Spectral gap of a quantum graph with eight vertices and 14 wires

The wires are AC, AF, BC, CD, DG, EG, EH, FH, GH of length 1; BF, CF of length 2; AB, BE, DH of length 3. The Hamiltonian is −d²/dx², with ψ continuous and outgoing slopes that add up to zero at each vertex, so λ₁ = 0. Bound the gap λ₂. How far does it fall when a wire is cut at its midpoint?

Bounds are rounded outwards (lower ones down, upper ones up). Percentages and ratios come from the printed bounds.

No single cut disconnects the graph, so rearrangement compares it with a ring of the same length 22: λ₂ ≥ π²/121 ≥ 0.0815.

From above, take ψ linear on each wire, with A = −9, B = −9, C = −5, D = 7, E = 10, F = −4, G = 11, H = 9.

wire | ℓ | ∫ψ′² | ∫ψ | ∫ψ²
AB | 3 | 0 | −27 | 243
AC | 1 | 16 | −7 | 151/3
AF | 1 | 25 | −13/2 | 133/3
BC | 1 | 16 | −7 | 151/3
BE | 3 | 361/3 | 3/2 | 91
BF | 2 | 25/2 | −13 | 266/3
CD | 1 | 144 | 1 | 13
CF | 2 | 1/2 | −9 | 122/3
DG | 1 | 16 | 9 | 247/3
DH | 3 | 4/3 | 24 | 193
EG | 1 | 1 | 21/2 | 331/3
EH | 1 | 1 | 19/2 | 271/3
FH | 1 | 169 | 5/2 | 61/3
GH | 1 | 4 | 10 | 301/3
all | 22 | 1580/3 | −3/2 | 1218

With its mean removed, λ₂ ≤ (1580/3)/(1218 − (−3/2)²/22) = 27808/64305 ≤ 0.4325.

On all such functions, ∫ψ′² − 0.42∫ψ² has the diagonal (1.633, 0.9067, 2.8, 1.633, 1.633, 2.16, 2.58, 2.493) and the off-diagonals −1.07 for ℓ = 1, −0.64 for ℓ = 2 and −0.5433 for ℓ = 3. Of its pivots 1.63, 0.726, −0.702, 3.26, 2.04, 6.32, 1.38, 0.177, one is negative, so these functions' gap exceeds 0.42. The rest of a general ψ vanishes at the vertices, adds its energy without a cross term, and costs at least π²/9. By Cauchy–Schwarz, 1/λ₂ ≤ 1/0.42 + 9/π², so λ₂ ≥ 0.3036. Dividing the wires into equal elements, the same two arguments give:

length | nodes | lower | upper | width/upper | time
1 | 16 | 0.363 | 0.378 | 4.0% | 1 ms
1/2 | 38 | 0.3653 | 0.3688 | 0.95% | 2 ms
1/4 | 82 | 0.36576 | 0.36662 | 0.23% | 4 ms
1/8 | 170 | 0.36587 | 0.36609 | 0.060% | 20 ms

On a wire of length ℓ, a solution of energy k² is fixed by its end values, which allows an exact count. The number of levels below k² is Σ⌊kℓ/π⌋ plus the number of negative Gaussian pivots of the vertex matrix with diagonal Σ cot kℓ and off-diagonals −1/sin kℓ.

Here every kℓ is below π, so only the pivots count.

k | pivots, A to H | count
0.6049 | 2.64, 0.925, −2.91, 3.71, 3.31, 8.64, 2.34, 0.00040 | 1
0.60491 | 2.64, 0.924, −2.91, 3.71, 3.31, 8.64, 2.34, −1.9×10⁻⁵ | 2

The count alone gives 0.365904 ≤ λ₂ ≤ 0.365917, and its lower bound is 4.5 times the first one.

A cut only removes a constraint, so it cannot raise λ₂. The same count is repeated for each wire.

cut | trial ψ at its vertices | new λ₂ ≥ | new λ₂ ≤ | change of midpoint
BE | −9, 10 | 0.22689 | 0.22691 | −38%
FH | −4, 9 | 0.18147 | 0.18148 | −50%
CD | −5, 7 | 0.18449 | 0.18450 | −50%
AF | −9, −4 | 0.31261 | 0.31262 | −15%
BF | −9, −4 | 0.34349 | 0.34350 | −6.1%
AC | −9, −5 | 0.32855 | 0.32856 | −10%
BC | −9, −5 | 0.31606 | 0.31607 | −14%
DG | 7, 11 | 0.32482 | 0.32483 | −11%
DH | 7, 9 | 0.36375 | 0.36376 | −0.59%
GH | 11, 9 | 0.36124 | 0.36125 | −1.3%
CF | −5, −4 | 0.36548 | 0.36549 | −0.12%
EG | 10, 11 | 0.36320 | 0.36321 | −0.74%
EH | 10, 9 | 0.36392 | 0.36393 | −0.54%
AB | −9, −9 | 0.36572 | 0.36573 | −0.05%

Among these, the largest fall is 50%, for FH.